The best order of 7 unequal line charges in a linear harmonic trap

7 classical particles move on the x axis: 4 of kind A (charge q = 1, trap energy 1.5x²), 1 of kind B (charge q = 2, trap energy 0.5x²), 1 of kind C (charge q = 4, trap energy 0.5x²) and 1 of kind D (charge q = 4, trap energy 2x²). A pair at distance r adds −qq′ ln r. Find the order in the ground state, and enclose its energy E₀.

Bounds, including the cost of other orders, are rounded outwards (lower ones down, upper ones up), and the closest rival's energy down and its slack up. Percentages come from the printed bounds.

Clusters first. Write each trap energy as kx²/2. The k total 18, so Lagrange's identity bounds the trap energy below by Σ_pairs kk′r²/36, and each pair can be minimized alone.
pair | number | energy | best r | minimum
AA | 6 | (1/4)r² − ln r | 1.414 | 0.1534
AB | 4 | (1/12)r² − 2 ln r | 3.464 | −1.4849
AC | 4 | (1/12)r² − 4 ln r | 4.899 | −4.3561
AD | 4 | (1/3)r² − 4 ln r | 2.449 | −1.5835
BC | 1 | (1/36)r² − 8 ln r | 12 | −15.8793
BD | 1 | (1/9)r² − 8 ln r | 6 | −10.3341
CD | 1 | (1/9)r² − 16 ln r | 8.485 | −26.2133
So E₀ ≥ −81.21. The sum of a triple's three such pair energies has the minimum (certified as below) AAA 0.807 (×4), AAB −2.673 (×6), AAC −8.415 (×6), AAD −2.590 (×6), BAC −21.274 (×4), BAD −13.402 (×4), CAD −32.047 (×4), BDC −52.203 (×1). Each pair lies in 5 triples, and dividing the total by 5 gives E₀ ≥ −79.59. The 35 clusters of 4, divided by 10, give −78.02. The 21 clusters of 5, divided by 10, give −76.40.

In a fixed order each pair energy is convex in x′ − x, so it lies above its tangent at trial positions, a constant force qq′/r. The particles then decouple. With G the net force on one from the others, minimizing kx²/2 − Gx gives E ≥ E_trial − Σ (kx − G)²/(2k) for that whole order. Take BDAAAAC at −4.9, −1.8, −0.3, 0.2, 0.8, 1.3, 5.9. For each later particle, a row gives the distance, the pair energy and the force on that particle.
B₁ | 3.1, −9.051, 2.581 | 4.6, −3.052, 0.435 | 5.1, −3.258, 0.392 | 5.7, −3.481, 0.351 | 6.2, −3.649, 0.323 | 10.8, −19.036, 0.741
D₂ | 1.5, −1.622, 2.667 | 2, −2.773, 2 | 2.6, −3.822, 1.538 | 3.1, −4.526, 1.29 | 7.7, −32.66, 2.078
A₃ | 0.5, 0.693, 2 | 1.1, −0.095, 0.909 | 1.6, −0.47, 0.625 | 6.2, −7.298, 0.645
A₄ | 0.6, 0.511, 1.667 | 1.1, −0.095, 0.909 | 5.7, −6.962, 0.702
A₅ | 0.5, 0.693, 2 | 5.1, −6.517, 0.784
A₆ | 4.6, −6.104, 0.87
particle | G | kx | slack
B₁ | −4.823 | −4.9 | 0.0030
D₂ | −6.992 | −7.2 | 0.0054
A₃ | −1.077 | −0.9 | 0.0052
A₄ | 1.114 | 0.6 | 0.044
A₅ | 1.681 | 2.4 | 0.086
A₆ | 4.277 | 3.9 | 0.024
C₇ | 5.82 | 5.9 | 0.0032
The rows' pair energies sum to −41.527 − 45.403 − 7.17 − 6.546 − 5.824 − 6.104, and the trap adds 39.580. The minimum for BDAAAAC is therefore in [−73.17, −72.99].

trial for BDAAAAC | lower | upper | gap/(Σ_pairs qq′)
equal spacing 1.8 from −5.2, matched to the equilibrium | −94 | −39 | 71%
equilibrium rounded to 0.1 | −73.17 | −72.99 | 0.23%
equilibrium rounded to 0.01 | −73.03162 | −73.03119 | 0.00055%
equilibrium rounded to 0.001 | −73.0313396 | −73.0313312 | 1.1×10⁻⁵%
Here Σ_pairs qq′ = 78. Measured from the final upper bound, the cluster bounds leave 10%, 8.4%, 6.4% and 4.3%.

The closest rival, BAAAADC, taken at −4.3, −1.5, −0.9, −0.4, 0.1, 1.5, 6.3, has the unbalanced forces −0.104, 0.167, −0.267, −0.08, 0.277, 0.008, 0.099, so it can't go below its energy less its slack, −71.302 − 0.041 = −71.343. Certifying all 105 orders (up to reflection) at their equilibria, in interval arithmetic, took 0.2 s. The table has the lowest 14 and the highest two.
rank | order | spacings | E, at least
1 | BDAAAAC | 3.08, 1.47, 0.54, 0.52, 0.57, 4.53 | −73.0313334
2 | BAAAADC | 2.86, 0.57, 0.52, 0.53, 1.38, 4.84 | −71.32
3 | CBAAAAD | 3.77, 1.79, 0.56, 0.52, 0.55, 1.75 | −70.20
4 | BADAAAC | 2.87, 0.92, 1.16, 0.53, 0.57, 4.57 | −68.77
5 | BAAADAC | 2.88, 0.56, 0.52, 1.10, 0.97, 4.59 | −67.98
6 | BAADAAC | 2.89, 0.56, 0.96, 1.02, 0.58, 4.59 | −67.25
7 | CABAAAD | 4.44, 0.54, 0.96, 0.53, 0.55, 1.76 | −64.97
8 | CAAAABD | 4.56, 0.57, 0.51, 0.52, 1.01, 1.64 | −64.83
9 | ADAAABC | 0.82, 1.31, 0.54, 0.57, 1.83, 3.77 | −63.38
10 | CAABAAD | 4.55, 0.54, 0.60, 0.74, 0.54, 1.76 | −63.12
11 | CAAABAD | 4.57, 0.56, 0.51, 0.72, 0.65, 1.72 | −63.03
12 | BCAAAAD | 2.25, 2.76, 0.57, 0.52, 0.55, 1.76 | −61.47
13 | ABAAADC | 0.43, 1.20, 0.54, 0.54, 1.41, 4.86 | −61.46
14 | AADAABC | 0.54, 0.86, 1.12, 0.58, 1.86, 3.76 | −59.91
104 | AAABCDA | 0.50, 0.42, 0.47, 1.38, 1.76, 0.69 | −15.18
105 | AABCDAA | 0.42, 0.37, 1.27, 1.87, 0.75, 0.50 | −13.58
The first equilibrium's energy is at most −73.0313333. So −73.0313334 ≤ E₀ ≤ −73.0313333, and the ground state is BDAAAAC. Any inequivalent order costs at least 1.7 more, about 2.2% of Σ_pairs qq′.